Temple–Kato bounds from the top down for a hindered plane rotor

(a) A plane rotor has H = −d²/dθ² + V with V = −(1/20) cos θ + (1/10) cos 2θ, on 2π-periodic functions and in units of its rotational constant. E₀ < E₁ < … are its levels among states even in θ. Starting from a crude lower bound on E₂, enclose E₁ and then E₀.
(b) As in (a), with V = −(1/20) cos θ + (1/5) cos 2θ.
(c) As in (a), with V = −(1/20) cos θ + cos 2θ.

Bounds are rounded outwards (lower ones down, upper ones up). Gaps and percentages come from the rounded numbers as printed.

(a) With c = cos θ ∈ [−1, 1], V = c²/5 − c/20 − 1/10.

Without V, level n is n². Since
  V + 1/8 = c²/5 − c/20 + 1/40 = (1/5)(c − 1/8)² + 7/320 ≥ 0
min–max gives E₂ ≥ 4 − 1/8 = 31/8.

Write η for a state's mean energy and σ² for its variance. For χ = c, (H − 1)χ = c³/5 − c²/20 − c/10. Averaging over the normalized measure, ⟨cⁿ⁺²⟩/⟨cⁿ⟩ = (n + 1)/(n + 2) and odd moments vanish, so ⟨c²⟩ = 1/2, ⟨c⁴⟩ = 3/8 and ⟨c⁶⟩ = 5/16. Then
  ‖χ‖² = ⟨c²⟩ = 1/2
  (χ, (H − 1)χ) = ⟨c⁴/5 − c³/20 − c²/10⟩ = 3/40 − 1/20 = 1/40
  ‖(H − 1)χ‖² = ⟨c⁶/25 − c⁵/50 − 3c⁴/80 + c³/100 + c²/100⟩ = 1/80 − 9/640 + 1/200 = 11/3200
so η₁ = 1 + (1/40)/(1/2) = 21/20 and σ₁² = (11/3200)/(1/2) − (1/20)² = 7/1600. As (H − E₁)(H − 31/8) ≥ 0, E₁ ≥ 21/20 − (7/1600)/(31/8 − 21/20) = 4739/4520 > 1.0484.

Now E₁ ≥ 26/25 serves in Temple's inequality for the lowest level. For ψ = 1, (H + 1/10)ψ = c²/5 − c/20. With the same moments,
  (ψ, (H + 1/10)ψ) = ⟨c²/5 − c/20⟩ = 1/10
  ‖(H + 1/10)ψ‖² = ⟨c⁴/25 − c³/50 + c²/400⟩ = 3/200 + 1/800 = 13/800
so η = −1/10 + 1/10 = 0 and σ² = 13/800 − (1/10)² = 1/160. Thus E₀ ≥ −(1/160)/(26/25) = −5/832 > −0.0061.

Since E₀ ≤ 0, also H(H − E₁) ≥ 0, and χ gives Kato's E₁ ≤ 21/20 + (7/1600)/(21/20) = 253/240 < 1.0542.

So −0.0061 ≤ E₀ ≤ 0.0000, a gap of 6.0% of the zero-point energy (0.101). Numerically (uncertified) E₀ ≈ −0.00241. On the same scale the lower bound misses it by 3.7%, and the upper by 2.4%. The interval 1.0484 ≤ E₁ ≤ 1.0542, around the numerical 1.05062, is 0.55% of the numerical spacing. Note that η₁ ≈ 1.05000 lies below E₁, so it is no upper bound.

(b) With c = cos θ ∈ [−1, 1], V = 2c²/5 − c/20 − 1/5.

Without V, level n is n². Since
  V + 1/4 = 2c²/5 − c/20 + 1/20 = (1/80)(c − 2)² + 31c²/80 ≥ 0
min–max gives E₂ ≥ 4 − 1/4 = 15/4.

For χ = c, (H − 1)χ = 2c³/5 − c²/20 − c/5. Averaging over the normalized measure, ⟨cⁿ⁺²⟩/⟨cⁿ⟩ = (n + 1)/(n + 2) and odd moments vanish, so ⟨c²⟩ = 1/2, ⟨c⁴⟩ = 3/8 and ⟨c⁶⟩ = 5/16. Then
  ‖χ‖² = ⟨c²⟩ = 1/2
  (χ, (H − 1)χ) = ⟨2c⁴/5 − c³/20 − c²/5⟩ = 3/20 − 1/10 = 1/20
  ‖(H − 1)χ‖² = ⟨4c⁶/25 − c⁵/25 − 63c⁴/400 + c³/50 + c²/25⟩ = 1/20 − 189/3200 + 1/50 = 7/640
so η₁ = 1 + (1/20)/(1/2) = 11/10 and σ₁² = (7/640)/(1/2) − (1/10)² = 19/1600. As (H − E₁)(H − 15/4) ≥ 0, E₁ ≥ 11/10 − (19/1600)/(15/4 − 11/10) = 929/848 > 1.0955.

Now E₁ ≥ 13/12 serves in Temple's inequality for the lowest level. For ψ = 1, (H + 1/5)ψ = 2c²/5 − c/20. With the same moments,
  (ψ, (H + 1/5)ψ) = ⟨2c²/5 − c/20⟩ = 1/5
  ‖(H + 1/5)ψ‖² = ⟨4c⁴/25 − c³/25 + c²/400⟩ = 3/50 + 1/800 = 49/800
so η = −1/5 + 1/5 = 0 and σ² = 49/800 − (1/5)² = 17/800. Thus E₀ ≥ −(17/800)/(13/12) = −51/2600 > −0.0197.

Since E₀ ≤ 0, also H(H − E₁) ≥ 0, and χ gives Kato's E₁ ≤ 11/10 + (19/1600)/(11/10) = 391/352 < 1.1108.

So −0.0197 ≤ E₀ ≤ 0.0000, a gap of 10% of the zero-point energy (0.196). Numerically (uncertified) E₀ ≈ −0.00607. On the same scale the lower bound misses it by 7.0%, and the upper by 3.1%. The interval 1.0955 ≤ E₁ ≤ 1.1108, around the numerical 1.09958, is 1.4% of the numerical spacing.

(c) With c = cos θ ∈ [−1, 1], V = 2c² − c/20 − 1.

Without V, level n is n². Since
  V + 9/8 = 2c² − c/20 + 1/8 = 2c² + (1/8 − c/20) ≥ 0
min–max gives E₂ ≥ 4 − 9/8 = 23/8.

For χ = c, (H − 2)χ = 2c³ − c²/20 − 2c. Averaging over the normalized measure, ⟨cⁿ⁺²⟩/⟨cⁿ⟩ = (n + 1)/(n + 2) and odd moments vanish, so ⟨c²⟩ = 1/2, ⟨c⁴⟩ = 3/8 and ⟨c⁶⟩ = 5/16. Then
  ‖χ‖² = ⟨c²⟩ = 1/2
  (χ, (H − 2)χ) = ⟨2c⁴ − c³/20 − 2c²⟩ = 3/4 − 1 = −1/4
  ‖(H − 2)χ‖² = ⟨4c⁶ − c⁵/5 − 3199c⁴/400 + c³/5 + 4c²⟩ = 5/4 − 9597/3200 + 2 = 803/3200
so η₁ = 2 + (−1/4)/(1/2) = 3/2 and σ₁² = (803/3200)/(1/2) − (1/2)² = 403/1600. As (H − E₁)(H − 23/8) ≥ 0, E₁ ≥ 3/2 − (403/1600)/(23/8 − 3/2) = 2897/2200 > 1.3168.

Now E₁ ≥ 13/10 serves in Temple's inequality for the lowest level. For ψ = 1 − 2c²/5, Hψ = −4c⁴/5 + c³/50 + 4c²/5 − c/20 − 1/5. With ⟨c⁸⟩ = 35/128 as well,
  ‖ψ‖² = ⟨4c⁴/25 − 4c²/5 + 1⟩ = 3/50 − 2/5 + 1 = 33/50
  (ψ, Hψ) = ⟨8c⁶/25 − c⁵/125 − 28c⁴/25 + c³/25 + 22c²/25 − c/20 − 1/5⟩ = 1/10 − 21/50 + 11/25 − 1/5 = −2/25
  ‖Hψ‖² = ⟨16c⁸/25 − 4c⁷/125 − 3199c⁶/2500 + 14c⁵/125 + 479c⁴/500 − 11c³/125 − 127c²/400 + c/50 + 1/25⟩ = 7/40 − 3199/8000 + 1437/4000 − 127/800 + 1/25 = 1/64
so η = (−2/25)/(33/50) = −4/33 and σ² = (1/64)/(33/50) − (4/33)² = 313/34848. Thus E₀ ≥ −4/33 − (313/34848)/(13/10 + 4/33) = −957/7504 > −0.1276.

Since E₀ ≤ −4/33, also (H + 4/33)(H − E₁) ≥ 0, and χ gives Kato's E₁ ≤ 3/2 + (403/1600)/(3/2 + 4/33) < 1.6554.

So −0.1276 ≤ E₀ ≤ −0.1212, a gap of 0.73% of the zero-point energy (0.878). Numerically (uncertified) E₀ ≈ −0.12236. On the same scale the lower bound misses it by 0.60%, and the upper by 0.13%. The interval 1.3168 ≤ E₁ ≤ 1.6554, around the numerical 1.46705, is 21% of the numerical spacing.